Raising a lower bound with T1 and T2 operators, a few at a time: one C=C bond of 1,4-pentadiene with its C3–C4–C5–H12 dihedral at 85°

1,4-pentadiene (C₅H₈, SMILES C=CCC=C, with its heavy atoms numbered from the left), turned about its C4–C5 bond so that the dihedral C3–C4–C5–H12 is 85° (from 1°). Bond lengths in Å: C4–C5 1.32. We keep 4 electrons in 4 localized RHF/6-31G orbitals, and freeze the other 34. Filled in the mean field: 1 = σ(C4–C5), 2 = π(C4–C5). Empty: 3 = π*(C4–C5), 4 = σ*(C4–C5).

Let a_p and b_p remove an up and a down electron from orbital p, and E_pq = a_p†a_q + b_p†b_q. Then H = Σ h_pq E_pq + ½ Σ (pq|rs) (E_pq E_rs − δ_qr E_ps) is defined by these rounded integrals, with h_pq = h_qp and (pq|rs) = (qp|rs) = (rs|pq). Any others are set to zero. That can drop small repulsion integrals. With that and the rounding, this H is only a model of the active space. Energies are in millihartree.
h11 = −2605, h22 = −1726, h33 = −1558, h44 = −1259, h12 = 2, h14 = 12, h23 = 4, h24 = 3, h34 = 2
(11|11) = 764, (11|22) = 506, (11|33) = 528, (11|44) = 684, (22|22) = 442, (22|33) = 458, (22|44) = 491, (33|33) = 506, (33|44) = 530, (44|44) = 666
(12|12) = 57, (13|13) = 31, (14|14) = 145, (23|23) = 135, (24|24) = 28, (34|34) = 41
(11|14) = 6, (11|23) = 7, (22|14) = −11, (22|23) = −14, (33|14) = 20, (33|23) = 24, (44|14) = 2, (44|23) = 2, (44|24) = −2
(12|13) = 3, (12|24) = −4, (12|34) = 44, (13|24) = 28, (13|34) = 6, (14|23) = 106

E₀ is the lowest energy of this finite-basis H for N↑ = 2 up and N↓ = 2 down electrons. Write u_p = a_p†a_p and d_p = b_p†b_p for the occupations. ⟨H⟩ is linear in the moments, the expectation values of normal-ordered products, which make up the reduced density matrices (RDMs). As H is real, we can take the state to be real, so that a product and its adjoint have the same moment. We also average every state over exchanging up and down, so that ⟨d1⟩ = ⟨u1⟩ and so on. Minimizing ⟨H⟩ over all values of the moments that meet a chosen set of necessary conditions is a semidefinite program, and gives a lower bound (the variational 2-RDM method, or bootstrap).

The N-representability conditions that we impose are:
- Sum rules: ⟨(N↑ − 2)X⟩ = ⟨(N↓ − 2)X⟩ = 0, where X is 1, a_p†a_q or b_p†b_q.
- The square O†O has ⟨O†O⟩ ≥ 0 for every real combination O of the operators in a chosen basis, so that their moment matrix ⟨A†B⟩ is positive semidefinite. It has a block for each way of changing N↑ and N↓, up to exchanging them: a†a (with b†b and 1), a†b, aa, ba, a†a†, a†b†, a and a†. Complete blocks give the P (pair), Q (hole pair) and G (particle–hole) conditions.

For a cubic operator O, the three-body terms cancel in the anticommutator {O†, O} = O†O + OO†, which we take as its square. So ⟨{O†, O}⟩ ≥ 0 is one more condition on the same moments (Erdahl). Cubic operators in the basis get blocks of their own, with entries ⟨{A†, B}⟩. The blocks are a†aa (with b†ba) and b†aa, which if complete give the T2 condition, and aaa and baa, which give T1. As in the T2′ condition, block a†aa can also take linear operators L′ and L″, through ⟨(O + L′)†(O + L′) + (O + L″)(O + L″)†⟩ ≥ 0.

This H is small enough to diagonalize, so we do that first. To make a trial state, we take the main kets of the exact lowest state, and optimize and round their amplitudes. This trial state, which we don't normalize, gives an upper bound. In its kets, pq creates the singlet pair a_p†b_q† + a_q†b_p†, and pp creates a_p†b_p†.
ψ = 1000|11 22⟩ − 217|11 33⟩ − 52|22 44⟩ + 27|12 34⟩ − 25|14 23⟩ + 21|11 23⟩ + 17|33 44⟩ − 15|22 33⟩ − 13|11 44⟩ + 5|14 33⟩ − 3|14 22⟩
Its energy is U ≈ −5600.166, and its correlation energy, counted from its first ket, is 54. The orbitals hold 1.99, 1.90, 0.10 and 0.01 electrons. By the gap we mean U minus the lower bound, and by a gain or loss a rise or fall of the lower bound. We also use E₀ to judge our progress and decide when to stop.

We start with every linear and quadratic operator in the basis. The bound is then −5601.759.

At each step we look for single operators or small groups that would rule out the current minimizer, and shortlist them, mainly by cheap estimates that use ψ. We try each candidate by solving again, and keep the one that raises the bound most per operator. Those that we show or work through are picked afterwards: the winner, and a sample that favours large gains and violations. Choices are made before rounding, and ties or very near ties are broken arbitrarily. Gains, losses and computed bounds follow from the rounded gaps, so a very small gain or loss shows as zero. Moments, matrix entries, weights and other diagnostics are each rounded from unrounded values, so they can disagree in the last digits, or show as zero when small. Numbers are computed in floating point unless they are called proved. Proved bounds are rounded outwards, and the windows between them come from the printed numbers, as do percentages. By the minimizer we mean the optimal moments, taken near their analytic centre if they aren't unique.

The dual solution is a certificate: it writes ⟨H⟩ as the bound plus nonnegative terms, such as weighted squares. A term's slack is its value in ψ, so the slacks add up to the gap and show where the bound, or ψ, falls short. In a tight certificate, an operator's square can therefore have a large weight only if the operator nearly annihilates ψ. A certificate's split into squares isn't unique, so squares that we quote in different places can come from different splits. If a square averages to −v at the minimizer, forcing it up to zero should raise the bound by about kv²/2, where k is its stiffness. A new operator often gains more than that, since it allows other squares too. One extra solve gives the stiffness of every square: 1/k = gᵀ(∇²Φ)⁻¹g, where g is the gradient of that average with respect to the independent moments, and Φ = −μ Σ log det is the interior-point solver's barrier, summed over the blocks and scalar inequalities, at the central path's point with μ = gap/200.

Step 1. The gap is 1.593. We try 22 candidates, and show 8.
Slack in each block or other part of the certificate, leaving out any that rounds to zero: a†a 1.14, a†b 0.19, aa 0.06, ba 0.12, a†a† 0.06, a†b† 0.02.
add | lowest eigenvector of the enlarged matrix | eigenvalue −v | eigenvector's square in ψ | k | kv²/2 | gain
a3†a4a1, b1†b2a1, b3†b4a1 | 0.9 a3†a4a1 − 0.4 b3†b4a1 + 0.2 b1†b2a1 | −0.0016 | 0.00030 | 320000 | 0.41 | 0.258
b1†a3a1, b2†a4a1, b2†a3a2 | 0.7 b2†a3a2 + 0.5 b1†a3a1 − 0.5 b2†a4a1 | −0.0016 | 0.00001 | 300000 | 0.38 | 0.332
b2†a2a1, b3†a2a1, b3†a3a1, b4†a4a1, b4†a3a2 | 0.7 b4†a4a1 − 0.5 b4†a3a2 + 0.4 b3†a3a1 − 0.3 b2†a2a1 + … | −0.0018 | 0.00003 | 440000 | 0.71 | 0.768
b2†a2a1, b3†a3a1, b4†a4a1, b4†a3a2 | 0.7 b4†a4a1 − 0.5 b4†a3a2 + 0.4 b3†a3a1 − 0.3 b2†a2a1 | −0.0016 | 0.00019 | 410000 | 0.52 | 0.515
b2a4a1, b2a3a2, b1a4a2 | 0.7 b2a4a1 − 0.5 b1a4a2 − 0.5 b2a3a2 | −0.0016 | 0.00001 | 300000 | 0.38 | 0.332
b2a4a1, b1a4a2 | 0.9 b2a4a1 − 0.5 b1a4a2 | −0.0012 | 0.00001 | 200000 | 0.14 | 0.122
b4a4a1, b4a3a2, b3a4a2 | 0.7 b4a3a2 − 0.5 b4a4a1 − 0.4 b3a4a2 | −0.0013 | 0.00011 | 460000 | 0.39 | 0.358
b3a3a2 | b3a3a2 | −0.00015 | 0.00037 | 190000 | 0.002 | 0.003
We keep b2†a2a1, b3†a2a1, b3†a3a1, b4†a4a1 and b4†a3a2.

Step 2. The gap is 0.825. We try 23 candidates, and show 10.
(a) The minimizer has ⟨u3⟩ = 0.0507 (0.0492 in ψ). For A = b1a4a3 and B = b3a4a1,
⟨{A†, A}⟩ = 1 − ⟨u1⟩ − ⟨u3⟩ − ⟨u4⟩ + ⟨u1d3⟩ + ⟨u1d4⟩ + ⟨u3u4⟩ = 0.0004
⟨{A†, B}⟩ = ⟨a1†b3†b1a3⟩ = −0.0014, ⟨{B†, B}⟩ = 1 − ⟨u1⟩ − ⟨u3⟩ − ⟨u4⟩ + ⟨u1u4⟩ + ⟨u1d3⟩ + ⟨u3d4⟩ = 0.0006
So O = A + 0.9B has ⟨{O†, O}⟩ = −0.0016, against 0.00003 in ψ.
Adding b3a4a1 and b1a4a3 would give the enlarged matrix the lowest eigenvalue −0.00090, whose eigenvector's square has stiffness 290000, which suggests a gain of 0.12. They gain 0.075, though neither helps alone.
(b) For A = b2†a2a1, B = b3†a4a2, C = b2†a4a3 and D = b3†a2a1,
⟨{A†, A}⟩ = ⟨u2⟩ + ⟨u1u2⟩ − ⟨u1d2⟩ − ⟨u2d2⟩ = 0.00102
⟨{A†, B}⟩ = ⟨a1†b3†b2a4⟩ = 0.00646, ⟨{B†, B}⟩ = ⟨u3⟩ + ⟨u2u4⟩ − ⟨u2d3⟩ − ⟨u3d4⟩ = 0.0490
⟨{A†, C}⟩ = ⟨a1†a2†a4a3⟩ = 0.0237, ⟨{B†, C}⟩ = −⟨a2†b2†b3a3⟩ = 0.2101, ⟨{C†, C}⟩ = ⟨u2⟩ − ⟨u2d3⟩ − ⟨u2d4⟩ + ⟨u3u4⟩ = 0.94
⟨{A†, D}⟩ = ⟨a2†a3⟩ − ⟨d1a2†a3⟩ − ⟨d2a2†a3⟩ = −0.021, ⟨{B†, D}⟩ = −⟨u2a1†a4⟩ + ⟨d3a1†a4⟩ = 0.002, ⟨{C†, D}⟩ = 0, ⟨{D†, D}⟩ = ⟨u3⟩ + ⟨u1u2⟩ − ⟨u1d3⟩ − ⟨u2d3⟩ = 0.94
So O = A − 0.4B + 0.07C + 0.02D has ⟨{O†, O}⟩ = −0.00065, against 0.000094 in ψ.
Adding b2†a4a3 and b3†a4a2 would give eigenvalue −0.0011 and stiffness 740000, so we expect 0.45. They gain 0.297, and separately they gain 0.035 and 0.119.
Gains from other candidates: b1†a3a1 → 0.020; b1†a4a1 → 0.012; b2†a3a1 and b3†a4a3 → 0.121; b2†a4a1 → 0.004; b3†a4a2 → 0.119; b3†a4a3 → 0.037; b4†a2a1 → 0.047; b4a3a1 and b1a4a3 → 0.088.
We keep b2†a4a3 and b3†a4a2. To see why b3†a4a2 and b2†a4a3 go together, note that (b3†a4a2)†|11 33⟩ = −(b2†a4a3)†|11 22⟩. These kets have amplitudes −217 and 1000 in ψ, so they cancel in the adjoint of b3†a4a2 − 0.22 b2†a4a3. Its square averages to 0.0022 in ψ, against 0.047 for b3†a4a2 alone. The new certificate has b2†a4a3 in the square of b2†a2a1 − 0.69 b3†a4a2 + 0.65 b4†a3a2 + 0.11 b2†a4a3 + …, with weight 191, and its cross terms with b2†a4a3 supply 28 of the coefficient 56 of ⟨a2†b2†b4a4⟩ in ⟨H⟩.

Step 3. The gap is 0.528. We try 23 candidates, and show 7.
Slack by part: a†a 0.36, a†b 0.02, ba 0.11, a†b† 0.02, b†aa 0.02.
Terms with most slack, taking at most one from each block: the square of a1†a4 + b1†b4 + 0.25 a2†a3 + 0.25 b2†b3 + … with weight 600 has 0.17; the square of b4a1 − b1a4 + 0.67 b3a2 − 0.67 b2a3 + … with weight 69 has 0.07.
The minimizer has ⟨a1†b1†b3a2⟩ = −0.0005 (0.0003 in ψ; coefficient 12 in ⟨H⟩, counting every term with this moment) and ⟨u1d3⟩ = 0.0471 (0.0462 in ψ). For A = b1†a3a2, B = b2†a2a1, C = b3†a4a2 and D = b3†a2a1,
⟨{A†, A}⟩ = ⟨u1⟩ − ⟨u1d2⟩ − ⟨u1d3⟩ + ⟨u2u3⟩ = 0.00025
⟨{A†, B}⟩ = ⟨a1†b1†b3a2⟩ = −0.00052, ⟨{B†, B}⟩ = ⟨u2⟩ + ⟨u1u2⟩ − ⟨u1d2⟩ − ⟨u2d2⟩ = 0.0015
⟨{A†, C}⟩ = −⟨a1†b4†b3a3⟩ = −0.0003, ⟨{B†, C}⟩ = ⟨a1†b3†b2a4⟩ = 0.0062, ⟨{C†, C}⟩ = ⟨u3⟩ + ⟨u2u4⟩ − ⟨u2d3⟩ − ⟨u3d4⟩ = 0.048
⟨{A†, D}⟩ = ⟨a1†b1†b3a3⟩ = −0.012, ⟨{B†, D}⟩ = ⟨a2†a3⟩ − ⟨d1a2†a3⟩ − ⟨d2a2†a3⟩ = −0.021, ⟨{C†, D}⟩ = −⟨u2a1†a4⟩ + ⟨d3a1†a4⟩ = 0.00, ⟨{D†, D}⟩ = ⟨u3⟩ + ⟨u1u2⟩ − ⟨u1d3⟩ − ⟨u2d3⟩ = 0.94
So O = A + 0.9B − 0.1C + 0.03D has ⟨{O†, O}⟩ = −0.0011, against 0.00046 in ψ.
Adding b1†a3a2 would give eigenvalue −0.00072 and stiffness 180000, so we expect 0.047. It gains 0.032.
Other candidates:
add | eigenvector | −v | in ψ | k | kv²/2 | gain
b1†a3a1 | 0.7 b4†a4a1 − 0.7 b2†a2a1 + 0.2 b1†a3a1 + 0.1 b4†a3a2 + … | −0.00017 | 0.00017 | 740000 | 0.011 | 0.034
b2†a3a1 | 0.7 b2†a2a1 − 0.6 b3†a4a2 − 0.4 b3†a3a1 + 0.2 b2†a3a1 + … | −0.00017 | 0.00011 | 650000 | 0.009 | 0.020
b3†a4a3 | 0.7 b4†a4a1 + 0.6 b3†a4a3 − 0.4 b3†a4a2 − 0.2 b4†a3a2 + … | −0.00055 | 0.00015 | 89000 | 0.013 | 0.019
b4†a2a1 | 0.7 b4†a4a1 − 0.7 b2†a2a1 + 0.07 b4†a3a2 + 0.019 b4†a2a1 + … | −0.00033 | 0.00033 | 530000 | 0.029 | 0.062
b1a4a1, b2a4a2, b2a4a3 | 0.8 b1a4a1 + 0.5 b2a4a3 − 0.1 b2a4a2 | −0.00045 | 0.00033 | 220000 | 0.022 | 0.018
b3a4a1, b1a4a3 | 0.7 b1a4a3 + 0.7 b3a4a1 | −0.00034 | 0.000017 | 550000 | 0.032 | 0.023
We keep b4†a2a1, which takes two electrons from σ(C4–C5) and π(C4–C5) and puts one into σ*(C4–C5).

Step 4. The gap is 0.466. We try 23 candidates, and show 9.
The minimizer has ⟨u1u3⟩ = 0.0485 (0.0474 in ψ) and ⟨u1d4⟩ = 0.00303 (0.00333 in ψ). For A = b3†b1a4 and B = b3†b4a1,
⟨{A†, A}⟩ = ⟨u3⟩ − ⟨u1u3⟩ + ⟨u1d4⟩ − ⟨u3d4⟩ = 0.00118
⟨{A†, B}⟩ = ⟨a1†b4†b1a4⟩ = 0.00258, ⟨{B†, B}⟩ = ⟨u3⟩ − ⟨u1d3⟩ + ⟨u1d4⟩ − ⟨u3u4⟩ = 0.00514
So O = A − 0.5B has ⟨{O†, O}⟩ = −0.00012, against 0.00047 in ψ.
Adding b3†b4a1 and b3†b1a4 would give eigenvalue −0.000090 and stiffness 390000, so we expect 0.002. They gain 0.002, though neither helps alone.
Other candidates:
add | eigenvector | −v | in ψ | k | kv²/2 | gain
b1†a4a1 | 0.7 b2†a2a1 − 0.5 b1†a4a1 − 0.4 b4†a4a1 − 0.2 b3†a3a1 + … | −0.00028 | 0.00022 | 170000 | 0.007 | 0.019
b1†a3a2 | 0.7 b1†a3a2 + 0.5 b2†a2a1 − 0.3 b3†a3a1 − 0.2 b3†a4a2 + … | −0.00086 | 0.00018 | 170000 | 0.063 | 0.034
b2†a4a2 | 0.6 b4†a4a1 − 0.6 b3†a4a2 − 0.3 b2†a4a2 − 0.2 b4†a3a2 + … | −0.00032 | 0.00020 | 310000 | 0.016 | 0.030
b3†a4a1 | 0.6 b4†a4a1 − 0.5 b3†a4a1 − 0.4 b2†a2a1 − 0.3 b3†a4a2 + … | −0.000044 | 0.00012 | 360000 | <0.001 | 0.001
b3†a4a3 | 0.7 b4†a4a1 + 0.6 b3†a4a3 − 0.4 b3†a4a2 − 0.2 b4†a3a2 + … | −0.00056 | 0.00015 | 78000 | 0.012 | 0.019
b4a2a1, b1a4a2 | 0.9 b4a2a1 + 0.4 b1a4a2 | −0.00036 | 0.000007 | 620000 | 0.040 | 0.087
b4a3a1, b3a3a2 | b3a3a2 + 0.2 b4a3a1 | −0.00020 | 0.000010 | 640000 | 0.013 | 0.019
b1a4a1, b2a4a2, b2a4a3 | 0.8 b1a4a1 + 0.5 b2a4a3 − 0.1 b2a4a2 | −0.00058 | 0.00032 | 220000 | 0.037 | 0.025
We keep b4a2a1 and b1a4a2. Since b1a4a2 takes an electron from the nearly empty σ*(C4–C5), and its adjoint puts an electron into the nearly full σ(C4–C5), both nearly annihilate ψ, and its square averages to only 0.0051 there. The new certificate has b1a4a2 in the square of b4a2a1 + 0.51 b1a4a2, with weight 506.

Step 5. The gap is 0.379. We try 32 candidates, and show 9.
(a) The minimizer has ⟨u3⟩ = 0.0498 (0.0492 in ψ). For A = b3a2a1, B = b1a3a2 and C = b2a2a1,
⟨{A†, A}⟩ = 1 − ⟨u1⟩ − ⟨u2⟩ − ⟨u3⟩ + ⟨u1u2⟩ + ⟨u1d3⟩ + ⟨u2d3⟩ = 0.00160
⟨{A†, B}⟩ = −⟨a1†b3†b1a3⟩ = 0.00156, ⟨{B†, B}⟩ = 1 − ⟨u1⟩ − ⟨u2⟩ − ⟨u3⟩ + ⟨u1d2⟩ + ⟨u1d3⟩ + ⟨u2u3⟩ = 0.00121
⟨{A†, C}⟩ = −⟨a2†a3⟩ + ⟨d1a2†a3⟩ + ⟨d2a2†a3⟩ = 0.021, ⟨{B†, C}⟩ = −⟨a1†b2†b1a3⟩ = 0.000, ⟨{C†, C}⟩ = 1 − ⟨u1⟩ − 2⟨u2⟩ + ⟨u1u2⟩ + ⟨u1d2⟩ + ⟨u2d2⟩ = 0.94
So O = A − B − 0.02C has ⟨{O†, O}⟩ = −0.00077, against 0.000009 in ψ.
Adding b2a2a1, b3a2a1 and b1a3a2 would give eigenvalue −0.00039 and stiffness 550000, so we expect 0.042. They gain 0.039, and separately they gain 0.009, 0.001 and 0.000.
(b) The minimizer has ⟨d3a2†a3⟩ = −0.0054 (−0.0047 in ψ; coefficient 96 in ⟨H⟩) and ⟨u3d3⟩ = 0.0456 (0.0450 in ψ). For A = b3†a4a2, B = b3†a3a1, C = b3†a4a3 and D = b2†a4a3,
⟨{A†, A}⟩ = ⟨u3⟩ + ⟨u2u4⟩ − ⟨u2d3⟩ − ⟨u3d4⟩ = 0.04778
⟨{A†, B}⟩ = ⟨a1†a3†a4a2⟩ = −0.01348, ⟨{B†, B}⟩ = ⟨u3⟩ + ⟨u1u3⟩ − ⟨u1d3⟩ − ⟨u3d3⟩ = 0.00556
⟨{A†, C}⟩ = ⟨u4a2†a3⟩ − ⟨d3a2†a3⟩ = 0.00535, ⟨{B†, C}⟩ = −⟨u3a1†a4⟩ + ⟨d3a1†a4⟩ = −0.00067, ⟨{C†, C}⟩ = ⟨u3⟩ + ⟨u3u4⟩ − ⟨u3d3⟩ − ⟨u3d4⟩ = 0.00160
⟨{A†, D}⟩ = −⟨a2†b2†b3a3⟩ = 0.2068, ⟨{B†, D}⟩ = ⟨a1†b2†b3a4⟩ = −0.0508, ⟨{C†, D}⟩ = ⟨a2†a3⟩ − ⟨d3a2†a3⟩ − ⟨d4a2†a3⟩ = 0.0211, ⟨{D†, D}⟩ = ⟨u2⟩ − ⟨u2d3⟩ − ⟨u2d4⟩ + ⟨u3u4⟩ = 0.943
So O = A + 0.9B − 0.8C − 0.15D has ⟨{O†, O}⟩ = −0.00059, against 0.00024 in ψ.
Adding b3†a4a3 would give eigenvalue −0.00045 and stiffness 220000, so we expect 0.022. It gains 0.029.
Gains from other candidates: b1†a4a1 → 0.008; b1†a4a1, b1†a3a2 and b2†a3a1 → 0.043; b1†a3a2 → 0.018; b2†a3a1 → 0.021; b2†a3a2 → 0.000; b3a3a2 → 0.005; b2a4a3 → 0.000.
We keep b3†a4a3, which takes two electrons from π*(C4–C5) and σ*(C4–C5) and puts one into π*(C4–C5).

Step 6. The gap is 0.350. We try 29 candidates, and show 11.
Terms with most slack: the square of a1†a4 + b1†b4 + 0.26 a2†a3 + 0.26 b2†b3 + … with weight 585 has 0.17; the square of b4a3 + b3a4 + 0.08 b2a1 + 0.08 b1a2 + … with weight 263 has 0.06.
(a) The minimizer has ⟨u3⟩ = 0.0498 (0.0492 in ψ) and ⟨a1†b3†b1a3⟩ = −0.00155 (−0.00127 in ψ; coefficient 62 in ⟨H⟩). For A = b3a4a1 and B = b1a4a3,
⟨{A†, A}⟩ = 1 − ⟨u1⟩ − ⟨u3⟩ − ⟨u4⟩ + ⟨u1u4⟩ + ⟨u1d3⟩ + ⟨u3d4⟩ = 0.00126
⟨{A†, B}⟩ = ⟨a1†b3†b1a3⟩ = −0.00155, ⟨{B†, B}⟩ = 1 − ⟨u1⟩ − ⟨u3⟩ − ⟨u4⟩ + ⟨u1d3⟩ + ⟨u1d4⟩ + ⟨u3u4⟩ = 0.00132
So O = A + B has ⟨{O†, O}⟩ = −0.00052, against 0.000040 in ψ.
Adding b3a4a1 and b1a4a3 would give eigenvalue −0.00040 and stiffness 230000, so we expect 0.018. They gain 0.018, and separately they gain 0.000 and 0.006.
(b) The minimizer has ⟨u3d3⟩ = 0.0456 (0.0450 in ψ) and ⟨a1†b3†b1a3⟩ = −0.00155 (−0.00127 in ψ; coefficient 62 in ⟨H⟩). For A = b1†a2a1, B = b3†a3a2 and C = b2†a4a2,
⟨{A†, A}⟩ = ⟨u1⟩ + ⟨u1u2⟩ − ⟨u1d1⟩ − ⟨u1d2⟩ = 0.00132
⟨{A†, B}⟩ = ⟨a1†b3†b1a3⟩ = −0.00155, ⟨{B†, B}⟩ = ⟨u3⟩ + ⟨u2u3⟩ − ⟨u2d3⟩ − ⟨u3d3⟩ = 0.00126
⟨{A†, C}⟩ = ⟨a1†b2†b1a4⟩ = 0.000, ⟨{B†, C}⟩ = −⟨a2†b3†b4a3⟩ = 0.000, ⟨{C†, C}⟩ = ⟨u2⟩ + ⟨u2u4⟩ − ⟨u2d2⟩ − ⟨u2d4⟩ = 0.01
So O = A + B − 0.03C has ⟨{O†, O}⟩ = −0.00051, against 0.000045 in ψ.
Adding b1†a2a1, b2†a4a2 and b3†a3a2 would give eigenvalue −0.00033 and stiffness 240000, so we expect 0.013. They gain 0.018, and separately they gain 0.001, 0.006 and 0.001.
(c) The minimizer has ⟨u3d3⟩ = 0.0456 (0.0450 in ψ) and ⟨a1†b3†b1a3⟩ = −0.00155 (−0.00127 in ψ; coefficient 62 in ⟨H⟩). For A = b1†a4a1, B = b3†a4a3 and C = b2†a4a3,
⟨{A†, A}⟩ = ⟨u1⟩ + ⟨u1u4⟩ − ⟨u1d1⟩ − ⟨u1d4⟩ = 0.00127
⟨{A†, B}⟩ = −⟨a1†b3†b1a3⟩ = 0.00155, ⟨{B†, B}⟩ = ⟨u3⟩ + ⟨u3u4⟩ − ⟨u3d3⟩ − ⟨u3d4⟩ = 0.00159
⟨{A†, C}⟩ = −⟨a1†b2†b1a3⟩ = 0.000, ⟨{B†, C}⟩ = ⟨a2†a3⟩ − ⟨d3a2†a3⟩ − ⟨d4a2†a3⟩ = 0.021, ⟨{C†, C}⟩ = ⟨u2⟩ − ⟨u2d3⟩ − ⟨u2d4⟩ + ⟨u3u4⟩ = 0.94
So O = A − B + 0.02C has ⟨{O†, O}⟩ = −0.00070, against 0.000009 in ψ.
Adding b1†a4a1 would give eigenvalue −0.00036 and stiffness 560000, so we expect 0.036. It gains 0.023.
Gains from other candidates: b1†a3a2 → 0.010; b2†a4a1 → 0.001; b2†a4a2 → 0.006; b2a2a1 → 0.008; b4a3a1 → 0.004; b4a4a1 → 0.001; b2a3a2 → 0.017; b3a3a2 → 0.002.
We keep b1†a4a1, which takes two electrons from σ(C4–C5) and σ*(C4–C5) and puts one into σ(C4–C5). The new certificate has b1†a4a1 in the square of b3†a4a3 − 0.94 b1†a4a1 + 0.47 b3†a3a1 − 0.14 b4†a4a1 + …, with weight 42, and its cross terms with b1†a4a1 supply 11 of the coefficient 48 of ⟨a1†a4⟩ in ⟨H⟩.

Step 7. The gap is 0.327. We try 34 candidates, and show 10.
add | eigenvector | −v | in ψ | k | kv²/2 | gain
b1†a3a2 | 0.7 b1†a3a2 + 0.5 b2†a2a1 − 0.4 b3†a4a2 − 0.3 b3†a3a1 + … | −0.00023 | 0.000021 | 250000 | 0.007 | 0.012
b2†a4a1 | 0.6 b3†a4a3 − 0.6 b2†a4a1 − 0.4 b1†a4a1 + 0.3 b2†a2a1 + … | −0.00019 | 0.000089 | 92000 | 0.002 | 0.001
b2†a4a2 | 0.7 b3†a4a2 + 0.4 b3†a3a1 + 0.4 b2†a4a2 + 0.3 b3†a4a3 + … | −0.000082 | 0.0000051 | 470000 | 0.002 | 0.003
b2a2a1 | 0.9 b4a2a1 + 0.4 b1a4a2 + 0.004 b2a2a1 | −0.000019 | 0.000027 | 36000000 | 0.006 | 0.009
b1a3a1 | 0.9 b4a2a1 + 0.5 b1a4a2 + 0.016 b1a3a1 | −0.0000036 | 0.0000094 | 210000000 | 0.001 | 0.002
b3a3a1 | 0.9 b4a2a1 + 0.4 b1a4a2 − 0.019 b3a3a1 | −0.000017 | 0.000025 | 34000000 | 0.005 | 0.007
b1a4a1 | 0.9 b4a2a1 + 0.4 b1a4a2 − 0.1 b1a4a1 | −0.0000037 | 0.000013 | 49000000 | <0.001 | 0.001
b2a3a2 | 0.7 b2a3a2 + 0.6 b4a2a1 + 0.5 b1a4a2 | −0.000031 | 0.0000013 | 15000000 | 0.007 | 0.019
b4a3a2 | 0.9 b4a2a1 + 0.4 b1a4a2 + 0.09 b4a3a2 | −0.000011 | 0.000019 | 6700000 | <0.001 | 0.001
b3a4a2 | 0.9 b4a2a1 + 0.4 b1a4a2 + 0.04 b3a4a2 | −0.0000070 | 0.000015 | 40000000 | 0.001 | 0.002
We keep b2a3a2, which takes three electrons from π(C4–C5) and π*(C4–C5). Since b2a3a2 takes an electron from the nearly empty π*(C4–C5), and its adjoint puts an electron into the nearly full π(C4–C5), both nearly annihilate ψ, and its square averages to only 0.0004 there. The new certificate has b2a3a2 in the square of b4a2a1 + 0.67 b1a4a2 + 0.64 b2a3a2, with weight 450.

Step 8. The gap is 0.308. We try 30 candidates, and show 7.
(a) The minimizer has ⟨u1d3⟩ = 0.0465 (0.0462 in ψ) and ⟨a1†b1†b3a2⟩ = 0.00006 (0.00030 in ψ; coefficient 12 in ⟨H⟩). For A = b1†a3a2, B = b3†a4a3, C = b2†a2a1 and D = b3†a4a2,
⟨{A†, A}⟩ = ⟨u1⟩ − ⟨u1d2⟩ − ⟨u1d3⟩ + ⟨u2u3⟩ = 0.00034
⟨{A†, B}⟩ = ⟨a1†b4†b2a3⟩ = −0.000654, ⟨{B†, B}⟩ = ⟨u3⟩ + ⟨u3u4⟩ − ⟨u3d3⟩ − ⟨u3d4⟩ = 0.00170
⟨{A†, C}⟩ = ⟨a1†b1†b3a2⟩ = 0.00006, ⟨{B†, C}⟩ = 0, ⟨{C†, C}⟩ = ⟨u2⟩ + ⟨u1u2⟩ − ⟨u1d2⟩ − ⟨u2d2⟩ = 0.00167
⟨{A†, D}⟩ = −⟨a1†b4†b3a3⟩ = 0, ⟨{B†, D}⟩ = ⟨u4a2†a3⟩ − ⟨d3a2†a3⟩ = 0.00467, ⟨{C†, D}⟩ = ⟨a1†b3†b2a4⟩ = 0.0065, ⟨{D†, D}⟩ = ⟨u3⟩ + ⟨u2u4⟩ − ⟨u2d3⟩ − ⟨u3d4⟩ = 0.0475
So O = A + 0.7B + 0.4C − 0.13D has ⟨{O†, O}⟩ = −0.00015, against 0.000073 in ψ.
Adding b1†a3a2 would give eigenvalue −0.00027 and stiffness 240000, so we expect 0.009. It gains 0.008.
(b) The minimizer has ⟨u4⟩ = 0.00706 (0.00685 in ψ). For A = b4a2a1, B = b2a4a1 and C = b1a4a2,
⟨{A†, A}⟩ = 1 − ⟨u1⟩ − ⟨u2⟩ − ⟨u4⟩ + ⟨u1u2⟩ + ⟨u1d4⟩ + ⟨u2d4⟩ = 0.00137
⟨{A†, B}⟩ = ⟨a2†b4†b2a4⟩ = −0.001206, ⟨{B†, B}⟩ = 1 − ⟨u1⟩ − ⟨u2⟩ − ⟨u4⟩ + ⟨u1u4⟩ + ⟨u1d2⟩ + ⟨u2d4⟩ = 0.00132
⟨{A†, C}⟩ = −⟨a1†b4†b1a4⟩ = −0.002673, ⟨{B†, C}⟩ = ⟨a1†b2†b1a2⟩ = 0.00260, ⟨{C†, C}⟩ = 1 − ⟨u1⟩ − ⟨u2⟩ − ⟨u4⟩ + ⟨u1d2⟩ + ⟨u1d4⟩ + ⟨u2u4⟩ = 0.00528
So O = A − 0.9B + 0.9C has ⟨{O†, O}⟩ = −0.00014, against 0.000012 in ψ.
Adding b2a4a1 would give eigenvalue −0.000056 and stiffness 2600000, so we expect 0.004. It gains 0.012.
Gains from other candidates: b1†a2a1 → 0.000; b2†a3a1 → 0.011; b3†a4a1 → 0.000; b2a2a1 → 0.010; b3a4a1 and b1a4a3 → 0.012.
We keep b2a4a1, which takes three electrons from σ(C4–C5), π(C4–C5) and σ*(C4–C5). The new certificate has b2a4a1 in the square of b4a2a1 + 0.75 b1a4a2 − 0.65 b2a4a1 − 0.26 b2a3a2, with weight 268.

Step 9. The gap is 0.296. We try 27 candidates, and show 6.
Slack by part: a†a 0.181, a†b 0.001, ba 0.032, a†b† 0.051, b†aa 0.029, baa 0.002.
Gains from some candidates: b1†a2a1 → 0.001; b1†a3a2 → 0.007; b2†a3a1 → 0.010; b3†a4a1 → 0.000; b3a3a2 and b1a4a3 → 0.012; b1a4a3 → 0.010.
A larger group can help where its members can't. So when progress is slow, we may also add many of a block's operators at once, and repeatedly drop those that the certificate needs least. Of the groups along the way that are small enough for one step (never over 14) and keep over 15% of the gain that the pruning starts with, we take the one that gains most per operator. Blocks that are hardly violated or lack fewer than four operators are left out. A dash means that the operators added gain too little to be worth pruning, or that pruning left no such group. In block a†aa the pruning starts from only 64 of the missing operators.
block | lowest eigenvalue if complete | missing operators | gain from all | group left by pruning | its gain | per operator
a†aa | −0.0010 | 96 | 0.265 | u3a2, a4†a3a1, u4a2, b1†b2a1, d1a3, b1†b4a3, b2†b4a1, b2†b1a3, b3†b4a1, b3†b2a2, d3a2, b3†b2a3, b3†b1a4, b4†b1a3 | 0.016 | 0.0011
b†aa | −0.00040 | 14 | 0.066 | b1†a4a2, b1†a4a3, b2†a3a2, b3†a3a2, b4†a3a1, b4†a4a2, b4†a4a3 | 0.057 | 0.0081
baa | −0.00040 | 20 | 0.066 | b1a2a1, b1a3a1, b4a3a1, b3a4a1, b4a4a2, b4a4a3 | 0.053 | 0.0088
We keep b2†a3a1, which takes two electrons from σ(C4–C5) and π*(C4–C5) and puts one into π(C4–C5).

In tables, O combines the new operators, and perhaps some already in the basis, so that its square has a negative average at the minimizer.

Step 10, showing only what we keep:
step | gap | add | O | ⟨{O†, O}⟩ | in ψ | gain
10 | 0.286 | b1†a3a2 | b1†a3a2 − 0.8 b3†a3a1 − 0.8 b3†a4a2 + 0.2 b2†a3a1 + 0.13 b2†a4a3 | −0.00028 | 0.00014 | 0.009

Step 11. The gap is 0.277. We try 34 candidates, and show 4.
Gains from some candidates: b1†a4a2 and b4†a4a3 → 0.001; b2†a4a2 → 0.006; b2a2a1 → 0.006; b3a3a1 → 0.002.
We again add many operators at once and prune them. In block a†aa the pruning starts from only 64 of the missing operators.
block | lowest eigenvalue if complete | missing operators | gain from all | group left by pruning | its gain | per operator
a†aa | −0.00091 | 96 | 0.246 | u1a2, u1a3, a1†a4a3, u2a3, u3a2, d1a2, b3†b2a2, b3†b2a3, b4†b1a3, b4†b2a4 | 0.015 | 0.0015
b†aa | −0.00027 | 12 | 0.047 | b1†a3a1, b1†a4a2, b1†a4a3, b2†a3a2, b4†a3a1 | 0.029 | 0.0058
baa | −0.00027 | 20 | 0.047 | b1a2a1, b1a3a1, b4a3a1, b3a4a1, b4a4a2, b4a4a3 | 0.036 | 0.0060
We keep b1a2a1, b1a3a1, b4a3a1, b3a4a1, b4a4a2 and b4a4a3.

Steps 12 and 13, showing only what we keep:
step | gap | add | O | ⟨{O†, O}⟩ | in ψ | gain
12 | 0.241 | b1a4a3 | (no short one found with round coefficients and a sizeable violation) | – | – | 0.004
13 | 0.237 | b3a2a1 | b4a2a1 + b2a3a2 + 0.8 b1a4a2 + 0.2 b3a2a1 | −0.000084 | 0.000080 | 0.003

At step 12 we also tried adding many operators at once and pruning them, but got no better small group. With 24 operators added, the bound is −5600.400 and the gap is 0.234. We stop here, after trying two more steps and undoing them, because they gain little per operator. The first one's best candidate, b2a2a1, would gain only 0.002. Adding many operators at once and pruning them gives no better small group.

To judge what completing one block would gain, we can add up kv²/2 over the negative eigenvectors that it would have at the last minimizer:
block | lowest eigenvalue | Σ kv²/2 | gain
a†aa | −0.00071 | 0.063 | 0.203
b†aa | −0.00013 | 0.004 | 0.004
aaa | 0 | 0 | 0.000
baa | −0.00013 | 0.004 | 0.004
Completing every cubic block would leave a gap of 0.031.

To see which of the first 12 choices still matter, we take each out of the final basis in turn:
operators | gain when added | loss if removed now
b2†a2a1, b3†a2a1, b3†a3a1, b4†a4a1, b4†a3a2 | 0.768 | 0.241
b2†a4a3, b3†a4a2 | 0.297 | 0.016
b4†a2a1 | 0.062 | 0.103
b4a2a1, b1a4a2 | 0.087 | 0.039
b3†a4a3 | 0.029 | 0.004
b1†a4a1 | 0.023 | 0.003
b2a3a2 | 0.019 | 0.002
b2a4a1 | 0.012 | 0.028
b2†a3a1 | 0.010 | 0.000
b1†a3a2 | 0.009 | 0.000
b1a2a1, b1a3a1, b4a3a1, b3a4a1, b4a4a2, b4a4a3 | 0.036 | 0.041
b1a4a3 | 0.004 | 0.003

The sum-of-squares certificate for the conditions that we chose, rounded to rational numbers and verified in exact arithmetic, proves E₀ ≥ −5600.400. These are some of its main squares:
weight | operator | slack
618 | a1†a4 + 0.81 b1†b4 + 0.23 a2†a3 + 0.19 b2†b3 + … | 0.126
319 | a2†b2† + 0.21 a3†b3† − 0.05 a2†b3† − 0.05 a3†b2† + … | 0.019
752 | b4†a3a2 + 0.21 b3†a4a2 + 0.16 b2†a2a1 + 0.06 b4†a4a1 + … | 0.0004
673 | b4a3a1 + 0.37 b1a4a3 + 0.25 b3a4a1 + 0.23 b4a4a2 + … | 0.001
490 | b4†a4a1 − 0.79 b2†a2a1 + 0.26 b3†a3a1 + 0.1 b3†a4a2 + … | 0.023
472 | b2a4a1 − 0.74 b4a2a1 + 0.19 b1a3a1 − 0.07 b1a4a2 + … | 0.0004
Note that a2†b2†|11 33⟩ = a3†b3†|11 22⟩. These kets have amplitudes −217 and 1000 in ψ, so they cancel in a2†b2† + 0.22 a3†b3†. Its square averages to 0.00024 in ψ, against 0.045 for a2†b2† alone.

With the trial state, we have proved −5600.400 ≤ E₀ ≤ −5600.166, a window of 0.234, or 0.43% of ψ's correlation energy. Our earlier diagonalization gave E₀ ≈ −5600.195, so the lower bound is off by 0.205 and the upper by 0.029.